Boundary terms in a cluster bound for the infinite-U Hubbard model on a branched chain with five sites per cell at n = 1/2

Spin-½ electrons move on an infinite one-dimensional lattice with sites A, B, C, D and E in each cell, and the operators c are projected so that no site is doubly occupied. Each cell's bonds, with the far end's cell offset in brackets, are of four types:
  α: A–D
  β: B–C, C–E
  γ: C–D
  δ: B–E(1)
Coordination numbers are 1 for A, 2 for B, D and E, and 3 for C.

  H = −Σ_bonds t T_ij,

with T_ij = Σ_σ (c†_iσ c_jσ + h.c.) and n_i = n_i↑ + n_i↓. Here t = 1. There are n = 1/2 electrons per site, or 5/2 per cell, and e is the ground-state energy per site.

Take the cluster A0 B0 C0 D0 E0 E1, with sites numbered 1 to 6 in that order. Sites are named by position, so B1 is site B of cell 1. Which equalities between the means of equivalent operators raise its lower bound on e most, starting from equal weights?

Bounds are rounded outwards (lower ones down, upper ones up). Gaps and percentages come from the printed numbers.

Averaging a ground state over the lattice's symmetries keeps its energy and gives equivalent terms equal means. The equivalent sites are B ~ E. So if a cluster operator h has the same total coefficient, for each type of term, as one cell of H − μ Σ n_i, then 5e − 2.5μ = ⟨h⟩, which is at least the lowest level λ of h over all sectors of particle number and Sᶻ. Each bound has its own best μ, and a cluster's means refer to a mixture of the lowest states of h with the right density. The cluster has the bonds α 14, β 23 35, γ 34, δ 26. Equal weights give
  h = −(T_14 + T_23 + T_26 + T_34 + T_35) − μ[(n_1 + n_3 + n_4) + (2/3)(n_2 + n_5 + n_6)],
and e ≥ −0.6924 at μ ≈ 0.00. The largest sector has 90 states. Some of the means that should agree are (uncertified)
  T_23 0.426, T_35 0.817.

Upper bounds come from trial states. Uncorrelated sites, filled at random, have energy 0. A Fermi sea with one fixed spin direction on each site (a net spin of 0.25 per site) gives e ≤ −0.6281. Matrix-product states of bond dimension 16, 40 and 100 give e ≤ −0.6292, −0.6307 and −0.6308. A gap is the distance from a lower bound to −0.6308, relative to the energy 0.6308 gained over the uncorrelated sites.

If operators F and G are equivalent in the lattice, a multiple of F − G may be added to h, and the best one forces ⟨F⟩ = ⟨G⟩. We write S_i for the spin at i and S_ij = ½ c†_i σ c_j + h.c. (σ being the Pauli matrices). For the five types of operator whose means disagree most, among simple ones on up to three orbitals, imposing just the most violated relation gives
  T_35 − T_23, with mean 0.391: e ≥ −0.6720;
  S_2·S_14 − S_5·S_14, with mean 0.302: e ≥ −0.6919;
  T_15 − T_12, with mean 0.235: e ≥ −0.6922;
  n_4 T_35 − n_4 T_23, with mean 0.195: e ≥ −0.6803;
  n_1 T_35 − n_1 T_23, with mean 0.195: e ≥ −0.6796.
Each step below makes such trials and keeps the best, reoptimizing all coefficients. An arrow is a translation, and ~ another symmetry.
step | F | G | their sites | ⟨F⟩, ⟨G⟩ before | both after | lower bound | its rise as a share of the starting gap
1 | T_35 | T_23 | C0 E0 ~ B0 C0 | 0.817, 0.426 | 0.652 | −0.6720 | 33%
2 | S_2·S_14 | S_5·S_14 | B0 A0 D0 ~ E0 A0 D0 | 0.030, −0.217 | −0.002 | −0.6715 | 0.8%
3 | n_1 T_45 | n_1 T_24 | A0 D0 E0 ~ A0 B0 D0 | 0.206, 0.161 | 0.175 | −0.6702 | 2.1%
4 | n_5 T_13 | n_2 T_13 | E0 A0 C0 ~ B0 A0 C0 | 0.136, 0.099 | 0.122 | −0.6695 | 1.1%
5 | S_5·S_24 | S_2·S_45 | E0 B0 D0 ~ B0 D0 E0 | −0.029, −0.052 | −0.033 | −0.6690 | 0.8%
6 | S_3·S_12 | S_3·S_15 | C0 A0 B0 ~ C0 A0 E0 | −0.049, −0.071 | −0.052 | −0.6682 | 1.3%
7 | T_24 | T_45 | B0 D0 ~ D0 E0 | 0.166, 0.113 | 0.128 | −0.6676 | 1.0%
8 | n_4 n_5 | n_2 n_4 | D0 E0 ~ B0 D0 | 0.262, 0.246 | 0.251 | −0.6675 | 0.2%
9 | S_2·S_15 | S_5·S_12 | B0 A0 E0 ~ E0 A0 B0 | 0.052, 0.043 | 0.049 | −0.6674 | 0.2%
10 | n_5 | n_6 | E0 → E1 | 0.504, 0.492 | 0.500 | −0.6674 | 0%
11 | n_4 T_35 | n_4 T_23 | D0 C0 E0 ~ D0 B0 C0 | 0.336, 0.331 | 0.334 | −0.6674 | 0%

At step 3 the largest mismatch, 0.106 between T_12 and T_15, would have gained 0.0004, against 0.0013 for the one kept. Steps 2, 3, 4, 5, 6, 7, 8, 9 and 11 bring in operators that h did not contain. Rounded to three decimals, the final certificate, at μ = −0.191, adds to h
  0.438(T_35 − T_23) − 0.015(S_2·S_14 − S_5·S_14) + 0.33(n_1 T_45 − n_1 T_24) − 0.165(n_5 T_13 − n_2 T_13) + 0.204(S_5·S_24 − S_2·S_45) + 0.699(S_3·S_12 − S_3·S_15) + 0.149(T_24 − T_45) + 0.066(n_4 n_5 − n_2 n_4) + 0.148(S_2·S_15 − S_5·S_12) + 0.013(n_5 − n_6) + 0.048(n_4 T_35 − n_4 T_23).
With 0, 1, 2, … electrons the lowest levels are about 0.00, −1.87, −2.846, −2.859, −2.59, −1.41, 0.95. The proved minimum gives e ≥ [−2.8594 − 0.191 × 2.5]/5 ≥ −0.6674.

Optimizing the weights of H's terms imposes 3 relations and gives −0.6720. Whole families add to that:
family | more relations | lower bound | share of that gap closed
+ S_k·S_ij | 12 | −0.6677 | 10%
+ n_k T_ij | 12 | −0.6681 | 9.5%
+ n_i n_j | 3 | −0.6682 | 9.2%
+ n_k n_i n_j | 3 | −0.6683 | 9.0%
+ n_k S_i·S_j | 12 | −0.6703 | 4.1%
+ S_i·S_j | 3 | −0.6714 | 1.5%
+ T_ij | 2 | −0.6716 | 1.0%
+ the families on up to two orbitals together | 8 | −0.6675 | 11%
+ the families on up to three orbitals together | 47 | −0.6674 | 11%
The single families' largest mismatches at the optimized weights are S_2·S_14 0.030 against S_5·S_14 −0.217; n_2 T_15 0.113 against n_5 T_12 −0.088; n_1 n_2 0.241 against n_1 n_5 0.204; n_1 n_2 n_4 0.025 against n_1 n_4 n_5 0.006; n_5 S_2·S_4 0.030 against n_2 S_4·S_5 −0.061; S_2·S_4 0.002 against S_4·S_5 −0.124; T_15 0.225 against T_12 −0.042.
The last row took 0.6 s from a warm start, and the eleven chosen relations reach 100% of its gain over their starting point.

The gap 0.0366 of the best bound splits among the terms of H by the difference of their uncertified means:
term | coefficient per site | mean in the bound | in the best trial state | part of the gap
T_ij on α bonds | −0.2 | 0.9062 | 0.8692 | 0.0074
T_ij on β bonds | −0.4 | 0.6604 | 0.5772 | 0.0333
T_ij on γ bonds | −0.2 | 0.4076 | 0.4586 | −0.0102
T_ij on δ bonds | −0.2 | 0.7023 | 0.6720 | 0.0061

Result: −0.6674 ≤ e ≤ −0.6308, a gap of 5.8%. The lower bound comes from step 11, as worked above.